Frustrating spins 3/2 on an edge-capped square

All 5 sites have spin s = 3/2. H = Σ J Sᵢ·Sⱼ over 6 bonds:
J = 1 on 1–4, 1–5, 2–5, 3–4
J = x on 1–2, 2–3
As x rises from 0, bound the first point x* at which the ground state's total spin changes.

Bounds are rounded outwards (lower ones down, upper ones up), and the intercepts and slopes of the states' lines are rounded up. Percentages come from the printed bounds.

Write H = A + xB. For x ≤ 0, Lieb–Mattis applies to the sublattices {1,2,3} and {4,5}, of spins 3×3/2 = 9/2 and 2×3/2 = 3, so S = 3/2. Let E be the lowest energy with S = 3/2, and F that of the other 7 sectors. Certified diagonalization (<0.1 s) gives, at x = 0:
S | multiplets | energy ≥ | slope ⟨B⟩ ≤
1/2 | 20 | −10.854 | −0.020
3/2 | 34 | −11.719 | 3.881
5/2 | 36 | −10.005 | 4.002
7/2 | 30 | −7.665 | 4.038
9/2 | 20 | −4.667 | 4.040
The 3 sectors left out have energy ≥ −0.955.

Split B into solvable pieces, with S(…) summing spins:
  S₂·S(1,3) ≥ −(3/2)×(3 + 1) = −6
So B ≥ −6. By Weyl, F ≥ −10.854 − 6x while E's state at x = 0 gives E ≤ −11.718 + 3.881x, so x* ≥ 0.864/9.881 ≥ 0.0874.

E and F are concave, so they lie above their chords and below their states' lines ⟨A⟩ + x⟨B⟩. The spin holds while one of E's lines is under F's chords, and has changed once one of F's lines is under E's chords. A coarse scan first finds the spin changed at x = 0.5, so start there.
x = 0.5: E ≥ −10.178 with line −9.925 − 0.504x, and F ≥ −11.276 (S = 1/2) with line −10.169 − 2.212x.
  −11.718 + 3.881x minus F's chord is −0.864 at 0 and 1.4985 at 0.5, so x* ≥ 0.5×0.864/2.3625 ≥ 0.182.
  S = 1/2's line from x = 0, −10.853 − 0.02x, minus E's chord is 0.866 at 0 and −0.685 at 0.5, so x* ≤ 0.5×0.866/1.551 ≤ 0.280.
x = 0.25: E ≥ −10.802 with line −11.644 + 3.375x, and F ≥ −10.953 (S = 1/2) with line −10.762 − 0.762x.
  −11.644 + 3.375x minus F's chord is −0.79 at 0 and 0.15275 at 0.25, so x* ≥ 0.25×0.79/0.94275 ≥ 0.2094.
  −10.762 − 0.762x minus E's chord is 0.957 at 0 and −0.1505 at 0.25, so x* ≤ 0.25×0.957/1.1075 ≤ 0.2161.
x = 0.213: E ≥ −10.9284 with line −11.6705 + 3.4846x, and F ≥ −10.9265 (S = 1/2) with line −10.7876 − 0.6518x.
  [0, 0.213] is safe: at worst, at 0.213, −10.928 < −10.927.
  −11.6705 + 3.4846x minus F's chord is −0.0017802 at 0.213 and 0.15365 at 0.25, so x* ≥ 0.213 + 0.037×0.0017802/0.1554302 ≥ 0.2134.
  −10.7876 − 0.6518x minus E's chord is 0.0019666 at 0.213 and −0.14855 at 0.25, so x* ≤ 0.213 + 0.037×0.0019666/0.1505166 ≤ 0.2135.

So 0.2134 ≤ x* ≤ 0.2135. The width is 0.047% of the lower end, and Weyl's bound reached 41% of that end. To first order in x, S = 1/2 would cross at (−10.854 + 11.719)/(3.881 + 0.02) ≈ 0.222. Classical spins start to cant near 0.191. Further diagonalization finds a ground state with S = 1/2 at x = 0.214, 0.5, 1 and 1.5; S = 3/2 at x = 2, 3, 5 and 10.